Is the ground state in a magnetic field rotationally symmetric?

(a) A particle in the plane has H = −∇² − BL + B²r²/4 + v, with L its angular momentum, B = 4 and v = r² + 1/(2r⁴). Let E(m) be its lowest energy with L = m. Without a field the ground state has m = 0. Prove or refute that it still has.
(b) As in (a), with v = r² + 2/r⁴.
(c) As in (a), with v = r² + 8/r⁴.

Bounds are rounded outwards (lower ones down, upper ones up). Differences and percentages come from the rounded numbers as printed.

(a) For ψ = rᵐe^(imθ)f(r) with m ≥ 0, f is a radial function in 2m + 2 dimensions with V = v + B²r²/4 − mB, and E(−m) = E(m) + 2mB.

For m = 2, V = 5r² − 8 + 1/(2r⁴). Take f = φ = √r·e^(−5r²/4), so that f′/φ = 1/(2r) − 5r/2. Averaging over the normalized φ², ⟨rⁿ⁺²⟩/⟨rⁿ⟩ = (n + 7)/5, so ⟨1/r⁴⟩ = 5/3, ⟨1/r²⟩ = 1 and ⟨r²⟩ = 7/5. Then
  kinetic = ⟨25r²/4 − 5/2 + 1/(4r²)⟩ = 35/4 − 5/2 + 1/4 = 13/2
  potential = ⟨5r² − 8 + 1/(2r⁴)⟩ = 7 − 8 + 5/6 = −1/6
and E(2) ≤ 13/2 − 1/6 = 19/3 < 6.34.

For m = 0, V = 5r² + 1/(2r⁴). For real W(r), integrating ‖ψ′ + Wψ‖² by parts gives H = A†A + U, with A = d/dr + W and U = V + div W − W², where div W = W′ + W/r (it is enough to treat ψ that vanish near r = 0). As A†A ≥ 0, E(0) ≥ inf U, and a number lies under U if the difference can be written with no negative term. With W = b + a/r, U = 5r² − b² + (b − 2ab)/r − a²/r² + 1/(2r⁴), and inf U is largest near a = −3.55 and b = 4.24. For W = 4 − 10/(3r),
  div W = 4/r and W² = 16 − 80/(3r) + 100/(9r²)
  U = 5r² − 16 + 92/(3r) − 100/(9r²) + 1/(2r⁴)
  r⁴(U − 53/6) = 5r⁶ − 149r⁴/6 + 92r³/3 − 100r²/9 + 1/2 = (r − 1)²[(r − 1/2)²(5r² + 15r + 13/20) + (49/15)(r − 9/28)²] + 2r²/9 ≥ 0
so E(0) ≥ 53/6 > 8.83.

So the claim is false. Uncertified, the levels for m = 0 to 4 are 9.876, 7.126, 6.264, 6.266 and 6.562. The proved E(0) − E(2) ≥ 8.83 − 6.34 = 2.49 is 69% of the numerical difference.

(b) For m = 4, V = 5r² − 16 + 2/r⁴. Take f = φ = e^(−r²), so that f′/φ = −2r. Averaging over the normalized φ², ⟨rⁿ⁺²⟩/⟨rⁿ⟩ = (n + 10)/4, so ⟨1/r⁴⟩ = 1/3 and ⟨r²⟩ = 5/2. Then
  kinetic = ⟨4r²⟩ = 10
  potential = ⟨5r² − 16 + 2/r⁴⟩ = 25/2 − 16 + 2/3 = −17/6
and E(4) ≤ 10 − 17/6 = 43/6 < 7.17.

For m = 0, V = 5r² + 2/r⁴. With W = ar, U = (5 − a²)r² + 2a + 2/r⁴, and inf U is largest near a = 1.00. For W = r,
  div W = 2 and W² = r²
  U = 4r² + 2 + 2/r⁴
  r⁴(U − 8) = 4r⁶ − 6r⁴ + 2 = (r² − 1)²(4r² + 2) ≥ 0
so E(0) ≥ 8.

So the claim is false. Uncertified, the levels for m = 0 to 5 are 12.453, 9.334, 7.741, 7.155, 7.103 and 7.306. The proved E(0) − E(4) ≥ 8 − 7.17 = 0.83 is 16% of the numerical difference.

(c) For m = 5, V = 5r² − 20 + 8/r⁴. Take f = φ = e^(−r²), so that f′/φ = −2r. Averaging over the normalized φ², ⟨rⁿ⁺²⟩/⟨rⁿ⟩ = (n + 12)/4, so ⟨1/r⁴⟩ = 1/5 and ⟨r²⟩ = 3. Then
  kinetic = ⟨4r²⟩ = 12
  potential = ⟨5r² − 20 + 8/r⁴⟩ = 15 − 20 + 8/5 = −17/5
and E(5) ≤ 12 − 17/5 = 43/5 = 8.6.

For m = 0, V = 5r² + 8/r⁴. With W = ar, U = (5 − a²)r² + 2a + 8/r⁴, and inf U is largest near a = 0.659. For W = r,
  div W = 2 and W² = r²
  U = 4r² + 2 + 8/r⁴
  r⁴(U − 23/2) = 4r⁶ − 19r⁴/2 + 8 = (r² − 19/12)²(4r² + 19/6) + 53/864 ≥ 0
so E(0) ≥ 23/2 = 11.5.

So the claim is false. Uncertified, the levels for m = 0 to 5 are 16.541, 13.139, 10.853, 9.482, 8.774 and 8.503. The proved E(0) − E(5) ≥ 11.5 − 8.6 = 2.9 is 36% of the numerical difference.